Barta and Temple with polynomials for a Coulomb-plus-linear potential in a ball

(a) A particle in the unit ball, with ψ = 0 on the boundary, has H = −∇² + V with V = 4r − 4/r (ħ²/2m = 1). E₀ is its lowest energy with angular momentum ℓ = 1. Enclose E₀.
(b) As in (a), with V = 30r − 4/r.

Bounds are rounded outwards (lower ones down, upper ones up), the second level without V is rounded down, and energy variances are rounded up. Gaps and percentages come from the rounded numbers as printed.

(a) Writing ψ = rYf(r), with Y a spherical harmonic, makes f a radial function in 5 dimensions, with ∇²f = f″ + 4f′/r and weight r⁴.

If f > 0 inside, Barta's inequality gives E₀ ≥ inf U, where U = Hf/f.

For f = (1 − r)(1 − 2r/3) = 1 − 5r/3 + 2r²/3, Hf = 8/(3r) + 4r/3 − 20r²/3 + 8r³/3, and
  r(3 − 2r)(U − 14) = 8 − 34r + 40r² − 8r³ = (r − 1/2)²(32 − 8r) ≥ 0
so E₀ ≥ 14.

Without V the second level of this sector is j² > 59, with j the second zero of the Bessel function of order 3/2. As for hydrogen, −(1/6)∇² − 4/r ≥ −1²/(1/6) = −6, which leaves 5/6 of the kinetic energy. As
  V + 4/r = 4r ≥ 0
H's second level is E₁ ≥ 295/6 − 6 > 43 = ρ. If E₁ ≥ ρ, then (H − E₀)(H − ρ) ≥ 0, so a state of mean energy η < ρ and variance σ² gives Temple's bounds η − σ²/(ρ − η) ≤ E₀ ≤ η.

For f = 1 − 5r/3 + 2r²/3, (H − 15)f = 8/(3r) − 15 + 79r/3 − 50r²/3 + 8r³/3. Averaging over the normalized measure, ⟨rⁿ⟩ = 5/(n + 5). Then
  ‖f‖² = ⟨1 − 10r/3 + 37r²/9 − 20r³/9 + 4r⁴/9⟩ = 1 − 25/9 + 185/63 − 25/18 + 20/81 = 19/1134
  (f, (H − 15)f) = ⟨8/(3r) − 175/9 + 478r/9 − 635r²/9 + 48r³ − 140r⁴/9 + 16r⁵/9⟩ = 10/3 − 175/9 + 1195/27 − 3175/63 + 30 − 700/81 + 8/9 = −1/567
  ‖(H − 15)f‖² = ⟨64/(9r²) − 80/r + 3289/9 − 7910r/9 + 3623r²/3 − 8620r³/9 + 3764r⁴/9 − 800r⁵/9 + 64r⁶/9⟩ = 320/27 − 100 + 3289/9 − 19775/27 + 18115/21 − 10775/18 + 18820/81 − 400/9 + 320/99 = 379/12474
so η = 15 + (−1/567)/(19/1134) = 283/19 and σ² = (379/12474)/(19/1134) − (2/19)² = 7157/3971. Thus E₀ ≥ 283/19 − (7157/3971)/(43 − 283/19) = 87115/5874 > 14.830.

So 14.830 ≤ E₀ ≤ 14.895, a gap of 0.32% of the kinetic energy (20.5). Numerically (uncertified) E₀ ≈ 14.8793. On the same scale the lower bounds 14.000 and 14.830 miss it by 4.3% and 0.24%, and the upper by 0.077%.

(b) For f = (1 − r)(1 − 2r/3) = 1 − 5r/3 + 2r²/3, Hf = 8/(3r) + 82r/3 − 50r² + 20r³, and
  r(3 − 2r)(U − 93/4) = 8 − 247r/4 + 273r²/2 − 60r³ = (r − 1/4)²(352/5 − 60r) + (361/10)(r − 6/19)² ≥ 0
so E₀ ≥ 93/4 = 23.25.

For f = (1 − r)(1 − 17r/12 + 7r²/12) = 1 − 29r/12 + 2r² − 7r³/12, Hf = 17/(3r) − 31/3 + 65r/2 − 421r²/6 + 60r³ − 35r⁴/2, and
  r(1 − r)(12 − 17r + 7r²)(U − 167/6) = 68 − 458r + 7183r²/6 − 1510r³ + 5489r⁴/6 − 210r⁵ = (r − 1/2)²[(r − 4/5)²(2213/6 − 210r) + (6398/225 − 422r/15)] + (1369/360)(r − 26/37)² ≥ 0
so E₀ ≥ 167/6 > 27.83.

As for hydrogen, −(1/6)∇² − 4/r ≥ −1²/(1/6) = −6, which leaves 5/6 of the kinetic energy. As
  V + 4/r = 30r ≥ 0
H's second level is E₁ ≥ 295/6 − 6 > 43 = ρ.

For f = 1 − 5r/3 + 2r²/3, (H − 30)f = 8/(3r) − 30 + 232r/3 − 70r² + 20r³. Averaging over the normalized measure, ⟨rⁿ⟩ = 5/(n + 5). Then
  ‖f‖² = ⟨1 − 10r/3 + 37r²/9 − 20r³/9 + 4r⁴/9⟩ = 1 − 25/9 + 185/63 − 25/18 + 20/81 = 19/1134
  (f, (H − 30)f) = ⟨8/(3r) − 310/9 + 1162r/9 − 1970r²/9 + 1694r³/9 − 80r⁴ + 40r⁵/3⟩ = 10/3 − 310/9 + 2905/27 − 9850/63 + 4235/36 − 400/9 + 20/3 = −5/756
  ‖(H − 30)f‖² = ⟨64/(9r²) − 160/r + 11812/9 − 15040r/3 + 92584r²/9 − 36080r³/3 + 23980r⁴/3 − 2800r⁵ + 400r⁶⟩ = 320/27 − 200 + 11812/9 − 37600/9 + 462920/63 − 22550/3 + 119900/27 − 1400 + 2000/11 = 722/2079
so η = 30 + (−5/756)/(19/1134) = 1125/38 and σ² = (722/2079)/(19/1134) − (15/38)² < 20.6. Thus E₀ ≥ 1125/38 − 20.6/(43 − 1125/38) > 28.06.

So 28.06 ≤ E₀ ≤ 29.61, a gap of 7.1% of the kinetic energy (21.8). Numerically (uncertified) E₀ ≈ 29.098. On the same scale the lower bounds 23.25, 27.83 and 28.06 miss it by 27%, 5.8% and 4.8%, and the upper by 2.3%.